Quantum Max Cut on a tree with 11 vertices, with weights

On 11 qubits, hᵢⱼ = (1 − SWAPᵢⱼ)/2 projects on a singlet. Bound the top eigenvalue λ of Σ w hᵢⱼ over the 10 edges:
w = 2 on 2–3, 3–4, 5–6, 5–9, 7–8, 10–11
w = 1 on 1–2, 4–5, 6–7, 9–10

Bounds are rounded outwards (lower ones down, upper ones up). Percentages come from the printed bounds, and the share of λ that the matching achieves is rounded down.

Any state's score bounds λ from below. A maximum cut, {1,3,5,7,10} | {2,4,6,8,9,11}, takes every edge, and scores 16/2 as a product state. Singlets on the matching 1–2, 3–4, 5–9, 7–8, 10–11 leave 1/4 on the other edges, and score 9 + 7/4 = 10.75.

From above, a star of d edges has Σh ≤ (d+1)/2, so the positive parts of 2⟨h⟩ − 1 form a fractional matching. Its dual, yᵢ + yⱼ ≥ w with y = 2 on {3,5,7,10} and 1 on {1} (0 elsewhere), gives λ ≤ (16 + 9)/2 = 12.5.

Squares of Hermitian operators are nonnegative, and expand by h² = h and {hᵢⱼ, hᵢₖ} = (hᵢⱼ + hᵢₖ − hⱼₖ)/2. Images are under (6 9)(7 10)(8 11).
  (5 − 4h₁,₂ − 2h₂,₃)² = 25 − 20h₁,₂ − 12h₂,₃ − 4h₁,₃, weight 9
  (6 − 3h₂,₃ − 5h₃,₄)² = 36 − 19.5h₂,₃ − 27.5h₃,₄ − 7.5h₂,₄, weight 13
  (5 − h₄,₅ − 3(h₅,₆ + h₅,₉))² = 25 − 6h₄,₅ − 15(h₅,₆ + h₅,₉) − 1.5(h₄,₆ + h₄,₉) − 4.5h₆,₉, weight 9
  (7 − 2h₄,₅ − 4(h₅,₆ + h₅,₉))² = 49 − 16h₄,₅ − 28(h₅,₆ + h₅,₉) − 4(h₄,₆ + h₄,₉) − 8h₆,₉, weight 8
  (6 − 2h₆,₇ − 5h₇,₈)² = 36 − 15h₆,₇ − 30h₇,₈ − 5h₆,₈, weight 12, 2 images
The weighted sum is ≥ 0, with constant 9×25 + 13×36 + 9×25 + 8×49 + 2×12×36 = 2174. Dropping non-edges, each coefficient of −h should reach 180w:
  1–2: 9×20 = 180
  2–3: 9×12 + 13×19.5 = 361.5
  3–4: 13×27.5 = 357.5, short by 2.5
  4–5: 9×6 + 8×16 = 182
  5–6, 5–9: 9×15 + 8×28 = 359, short by 1 each
  6–7, 9–10: 12×15 = 180
  7–8, 10–11: 12×30 = 360
Since h ≤ 1, λ ≤ (2174 + 4.5)/180 < 12.1028.

Diagonalization certifies 11.78993 ≤ λ ≤ 11.78994. Measured from the lower end, the stars are 6.0% off and these squares 2.7%. At level k of a hierarchy, a semidefinite program finds the best sum of squares of degree-k polynomials in Paulis or swaps:
  Pauli level 1 (34 moments): λ ≤ 16.0001, 36% off
  swap level 1 (556 moments, 0.2 s): λ ≤ 11.8114, 0.18% off
  Pauli level 2 (556 moments, 0.4 s): λ ≤ 11.7942, 0.036% off
  swap level 1 plus products of two edges (980 moments, 0.9 s): λ ≤ 11.79011, 0.0015% off

Uncertified ⟨h⟩ at swap level 1 (in brackets, the top eigenstate), for one edge of each symmetry class: 0.86 (0.86) on 1–2, 0.61 (0.61) on 2–3, 0.86 (0.86) on 3–4, 0.40 (0.38) on 4–5, 0.73 (0.73) on 5–6, 0.43 (0.42) on 6–7, 0.96 (0.96) on 7–8.

Total spin 11/2 scores 0. For each lower total spin S, the top eigenvalue, and its bound from swap level 1 with ⟨hS²⟩ = S(S+1)⟨h⟩ imposed:
  S = 9/2, irrep [10,1], dimension 11 − 1 = 10: 3.672; bound 3.673
  S = 7/2, irrep [9,2], dimension 55 − 11 = 44: 6.713; bound 6.871
  S = 5/2, irrep [8,3], dimension 165 − 55 = 110: 9.020; bound 9.487
  S = 3/2, irrep [7,4], dimension 330 − 165 = 165: 11.162; bound 11.282
  S = 1/2, irrep [6,5], dimension 462 − 330 = 132: 11.790; bound 11.810
Only S = 1/2 has a bound reaching λ.

By the printed squares alone, the matching achieves 10.75/12.1028 ≥ 88.8% of λ.